Energy bounds for the spin-½ Heisenberg–XX chain with copper-mean bonds

An infinite chain has spins Sₙ of length ½ (ħ = 1). A bond of type A adds 0.5 Sₙ·Sₙ₊₁ to H, and one of type B adds SˣₙSˣₙ₊₁ + SʸₙSʸₙ₊₁. The letters are those of the infinite word that A → ABB, B → A generates. Bound the ground-state energy per site, e.

Bounds are rounded outwards (lower ones down, upper ones up). Gaps come from the printed bounds.

The word begins ABBAAABBABBABBAAABBAAABB. The letter counts transform by [[1, 1], [2, 0]], with leading eigenvalue 2, so A and B have frequencies 1/2 and 1/2. Counting longer words in the substituted ones gives theirs likewise. Share each term equally among the windows of three spins that hold it. H is the sum of the windows' operators, so e is at least the mean of their lowest levels.

bonds | frequency | operator | lowest level
AA | 1/4 | 0.25 S₁·S₂ + 0.25 S₂·S₃ | −0.25
AB | 1/4 | 0.25 S₁·S₂ + 0.5 (Sˣ₂Sˣ₃ + Sʸ₂Sʸ₃) | −0.3004
BA | 1/4 | 0.5 (Sˣ₁Sˣ₂ + Sʸ₁Sʸ₂) + 0.25 S₂·S₃ | −0.3004
BB | 1/4 | 0.5 (Sˣ₁Sˣ₂ + Sʸ₁Sʸ₂) + 0.5 (Sˣ₂Sˣ₃ + Sʸ₂Sʸ₃) | −√2/4 ≈ −0.3536

So e ≥ −0.3011.

On five spins equal shares give −0.2903. Shares may depend on the word, if they still add up along the chain. These optimized and rounded ones do better:

bonds | frequency | operator | lowest level
AAAB | 1/8 | 0.05 S₁·S₂ + 0.05 S₂·S₃ + 0.05 S₃·S₄ + 0.05 (Sˣ₄Sˣ₅ + Sʸ₄Sʸ₅) | −0.0885
AABB | 1/8 | 0.2 S₁·S₂ + 0.4 S₂·S₃ + 0.65 (Sˣ₃Sˣ₄ + Sʸ₃Sʸ₄) + 0.3 (Sˣ₄Sˣ₅ + Sʸ₄Sʸ₅) | −0.5920
ABBA | 1/4 | 0 | 0
BAAA | 1/8 | 0.05 (Sˣ₁Sˣ₂ + Sʸ₁Sʸ₂) + 0.05 S₂·S₃ + 0.05 S₃·S₄ + 0.05 S₄·S₅ | −0.0885
BABB | 1/8 | 0.2 (Sˣ₁Sˣ₂ + Sʸ₁Sʸ₂) + 0.25 S₂·S₃ + 0.5 (Sˣ₃Sˣ₄ + Sʸ₃Sʸ₄) + 0.3 (Sˣ₄Sˣ₅ + Sʸ₄Sʸ₅) | −0.4473
BBAA | 1/8 | 0.3 (Sˣ₁Sˣ₂ + Sʸ₁Sʸ₂) + 0.65 (Sˣ₂Sˣ₃ + Sʸ₂Sʸ₃) + 0.4 S₃·S₄ + 0.2 S₄·S₅ | −0.5920
BBAB | 1/8 | 0.3 (Sˣ₁Sˣ₂ + Sʸ₁Sʸ₂) + 0.5 (Sˣ₂Sˣ₃ + Sʸ₂Sʸ₃) + 0.25 S₃·S₄ + 0.2 (Sˣ₄Sˣ₅ + Sʸ₄Sʸ₅) | −0.4473

So e ≥ −0.2820.

From above, cut the chain into blocks in symmetrized ground states, so that cut bonds average to zero. For example, open blocks have ground energies −0.375 for A, −0.500 for B, −0.808 for AAA, −0.925 for AAB, −0.995 for ABB and −1.046 for BAB. Optimized cuts give e ≤ −0.218 for blocks of up to 2 spins, −0.243 for 4, −0.252 for 6, −0.257 for 8, −0.259 for 10, −0.259 for 12 and −0.261 for 14. With up to six, the main blocks are BBABB (38% of the spins), ABBAA (19%) and AABBA (14%). After 10 substitutions A and B become blocks of 1365 and 683 spins that tile the chain with the frequencies of A and B. On them, matrix-product states of bond dimension 16 have energies of at most −365.98 and −183.07, so the mean energy over the mean length gives e ≤ −0.2680.

In the optimized lower bounds below, each window may pass to the next any operator on their common spins, which can beat the shares printed above. A gap is the distance to −0.2680, as a fraction of |e| ≈ 0.2680.

spins | words | equal shares | gap | optimized | gap | time
3 | 4 | −0.3011 | 12% | −0.3011 | 12% | 0.1 s
4 | 6 | −0.321 | 20% | −0.299 | 12% | 0.6 s
5 | 7 | −0.2903 | 8.3% | −0.281 | 4.9% | 0.8 s
6 | 8 | −0.299 | 12% | −0.281 | 4.9% | 2 s
7 | 10 | −0.285 | 6.3% | −0.2752 | 2.7% | 17 s

Hence −0.2752 ≤ e ≤ −0.2680. The lower bound comes from the optimized windows of seven spins in this table, by a separate certificate that is not printed.